Weighted clusters for the spin-1/2 J–Q model on the maple-leaf lattice with centred hexagons, J = (1, 0.8, 0.3, 1), Q = 0.5

Spins 1/2 sit on the infinite maple-leaf lattice with centred hexagons. Its 2D cell has seven sites (A1 to A6, B), and A5(0,−1) is A5 shifted by (0,−1) cells. Each cell's 21 bonds form four symmetry classes:
class 1, J₁ = 1: A1–A3, A1–A4, A2–A5(0,−1), A2–A6(0,−1), A3–A4, A5–A6 (making triangles)
class 2, J₂ = 0.8: A1–A2, A3–A6, A4–A5(1,0) (making dimers)
class 3, J₃ = 0.3: A1–A5(1,0), A1–A6(0,−1), A2–A3, A2–A4(−1,−1), A3–A5, A4–A6 (making hexagons)
class 4, J₄ = 1: A1–B(1,0), A2–B, A3–B, A4–B(1,1), A5–B, A6–B(1,1) (spokes, making six-arm stars)
H = Σ J Sᵢ·Sⱼ − Q Σ R counts each bond once, with Q = 0.5 and ħ = 1. Each cell has a term R on the rings A1–A2–A6(0,−1)–B(1,0), A1–A2–B–A3, A1–A4–A5(1,0)–B(1,0), A2–A5(0,−1)–A4(−1,−1)–B, A3–A4–B(1,1)–A6 and A3–A6–A5–B. On a ring 1–2–3–4, R = Π₁₂Π₃₄ + Π₁₄Π₂₃, with the singlet projector Πᵢⱼ = 1/4 − Sᵢ·Sⱼ. Bound the ground-state energy per site, e.

Bounds are rounded outwards (lower ones down, upper ones up). Unless stated otherwise, gaps and percentages come from the printed numbers.

Let c₁, c₂, c₃, c₄ be the means of ⟨S·S⟩ over each class and r that of ⟨R⟩ over the rings. Then e = (6/7)c₁ + (12/35)c₂ + (9/35)c₃ + (6/7)c₄ − (3/7)r. One bond has S·S = −3/4, 1/4 at total spin 0, 1, with levels −0.75, 0.25 in classes 1 and 4; −0.6, 0.2 in class 2; −0.225, 0.075 in class 3. R lies between 0 and 3/2. Term by term, e ≥ −(18/7) × 0.75 − (3/7) × 0.6 − (6/7) × 0.225 > −2.3786.

Any state bounds e from above. These repeat a unit along the given cell vectors, perhaps with commuting or disjoint gates on top, so that interval arithmetic can evaluate them on the infinite lattice.
optimized unit | repeated by | e ≤
21 unentangled spins | (1,2) (1,−1) | −0.5225
one 16-site and one 12-site cluster | (2,0) (1,2) | −0.7268
one 16-site and one 12-site cluster joined by six 4-site gates | (2,0) (1,2) | −0.7694

For Anderson's cluster bound, spread one cell's total couplings, 6 for c₁, 2.4 for c₂, 1.8 for c₃, 6 for c₄ and −3 for r, over the matching terms in a cluster, to make an operator W. Averaged over its symmetry copies, ⟨W⟩ = 7e in the ground state, so e ≥ λ/7 for its lowest eigenvalue λ. The weights can be tuned, and other terms added with weights that cancel over equivalent places, since neither changes that average. These are five of 46 clusters tried with tuned weights, each the best trade-off of bound and simplicity in its size range, except V, picked as a weaker contrast:
I, A1 with five of its six neighbours: A1, A5(1,0), B(1,0), A4, A3, A2
II, A1 with its six neighbours and one further site: A1, A5(1,0), B(1,0), A4, A6(0,−1), A2, A3, A4(0,−1)
III, A1 with its six neighbours and four further sites: A1, A5(1,0), B(1,0), A4, A6(0,−1), A2, A3, A3(1,0), A4(0,−1), A2(1,0), A5(0,−1)
IV, A1 with its six neighbours and six further sites: A1, A5(1,0), B(1,0), A4, A6(0,−1), A2, A3, A3(1,0), A4(0,−1), A2(1,0), A5(0,−1), A3(0,−1), B
V, B with its six neighbours and six further sites: B, A2, A3, A5, A1(−1,0), A4(−1,−1), A6(−1,−1), A1, A6, A2(−1,0), A4(−1,0), A5(0,−1), A3(−1,−1)

The table has certified lower bounds on e, with the number of free weights in brackets. The gap is from a row's best bound to the best trial state's energy, relative to 0.7158, that state's depth below the infinite-temperature energy −3/56.
cluster | sites | bonds by class | equal weights | tuned weights | added pair terms | added four-site terms | gap | seconds
I | 6 | 3+2+2+2 | −1.3772 | −1.0604 (5) | −1.0553 (7) | −1.0400 (10) | 38% | 0.1
II | 8 | 4+2+4+4 | −1.1867 | −0.9674 (11) | −0.9608 (15) | −0.9491 (33) | 25% | 0.3
III | 11 | 6+2+7+6 | −1.0723 | −0.9067 (18) | −0.8850 (38) | not run | 16% | 2
IV | 13 | 7+3+8+8 | −1.0784 | −0.8788 (25) | −0.8650 (56) | not run | 13% | 12
V | 13 | 6+6+6+6 | −1.1346 | none free | none free | none free | 51% | 0.6
On IV, tuned weights close 65% of the gap from −1.0784 and added pair terms 4.5%. The 11 sites of III beat the 13 of V by 0.2496.

Number the sites of II from 1 to 8. Each row's terms share its weight evenly.
for | terms | equal weight | mean in a ground state of that W | tuned weight
c₁ | 1–4 | 1.5 | −0.270 | 1.83
c₁ | 1–7 | 1.5 | −0.131 | 3.88
c₁ | 4–7 | 1.5 | −0.075 | 1.67
c₁ | 5–6 | 1.5 | −0.670 | −1.38
c₂ | 1–6 | 1.2 | −0.251 | 2.94
c₂ | 2–4 | 1.2 | −0.646 | −0.54
c₃ | 1–2 | 0.45 | 0.181 | 0.5
c₃ | 1–5 | 0.45 | 0.174 | −0.35
c₃ | 5–8 | 0.45 | −0.025 | 0.79
c₃ | 6–7 | 0.45 | −0.022 | 0.86
c₄ | 1–3 | 1.5 | −0.556 | 2.23
c₄ | 2–3 | 1.5 | −0.270 | 1.04
c₄ | 3–5 | 1.5 | −0.254 | 0.85
c₄ | 3–8 | 1.5 | −0.128 | 1.88
r | 1–4–2–3 | −1.5 | 1.288 | −1.8
r | 1–6–5–3 | −1.5 | 1.271 | −1.2
Equal weights let c₁ be −0.670 on 5–6 but −0.075 on the equivalent 4–7. Tuning gives these two terms the weights −1.4 and 1.7, and both means become −0.203 in a mixture of the tuned W's lowest states. For total Sᶻ = 0, 1, 2, 3, 4, W's lowest levels are −6.7719, −6.7712, −6.3525, −3.0653, 4.0500. With these rounded weights, interval Cholesky factorization proves W ≥ −6.7720, so e ≥ −0.9675. The table's −0.9674 comes from a separate certificate, with the weights tuned to seven decimals.

That optimum still tells apart operators that the lattice makes equivalent. Added terms equalize the sets (a), (b) and (c) in turn, each the best of up to four tried, using three of the four further free weights.
set | added terms | mean just before its turn | weight
(a) | S·S on 4–5 | −0.103 | 0.58
(a) | S·S on 6–8 | −0.297 | −0.58
(b) | S·S on 1–8 | 0.163 | −0.71
(b) | S·S on 2–5 | 0.194 | 0.71
(c) | S·S on 3–4 | 0.191 | 0.35
(c) | S·S on 3–6 | 0.177 | −0.35
The 16 earlier weights are now 2.15, 3.58, 1.74, −1.47, 3.02, −0.62, 0.63, 0.05, 0.55, 0.57, 2.3, 0.95, 0.96, 1.79, −1.91, −1.09. With this rounding, W ≥ −6.7263, so e ≥ −0.9609, a gain of 0.0066. With unrounded weights, the three steps bring 66%, 29% and 5% of the gain. The table's −0.9608 comes from a separate certificate, with all 15 free weights tuned to seven decimals.

The best lower bound is the table's entry for IV with added pair terms, whose certificate isn't printed. So −0.8650 ≤ e ≤ −0.7694, which is 0.2469 to 0.3425 below the unentangled state's −0.5225. Diagonalizing 14 sites with periods (1,2) (1,0) gives an uncertified −0.7944.
uncertified mean | optimum of cluster IV | best trial state | difference × coefficient in e
c₁ | −0.1939 | −0.1697 | 0.0207
c₂ | −0.4810 | −0.4379 | 0.0148
c₃ | 0.0982 | 0.0993 | 0.0003
c₄ | −0.2670 | −0.2514 | 0.0134
r | 0.7705 | 0.6623 | 0.0464
The last column adds up to 0.0956, which is cluster IV's gap.

Retuning cluster IV, without added terms, at other values of Q gives these bounds, beside some of its uncertified means:
Q | e ≥ | r
−0.1 | −0.4915 | 0.69
0.1 | −0.6157 | 0.75
0.3 | −0.7460 | 0.77
0.7 | −1.0131 | 0.79
0.9 | −1.1482 | 0.79
1.3 | −1.4199 | 0.79
Used as a trial state at another Q, the original ground state has energy e + (−(6/7)r)(Q − 0.5), which can't be below that row's bound. Since e ≤ −0.7694, Q = 1.3 gives r ≤ (−1.4199 + 0.7694)/(−24/35) ≤ 0.949 and Q = −0.1 gives r ≥ (−0.4915 + 0.7694)/(18/35) ≥ 0.540.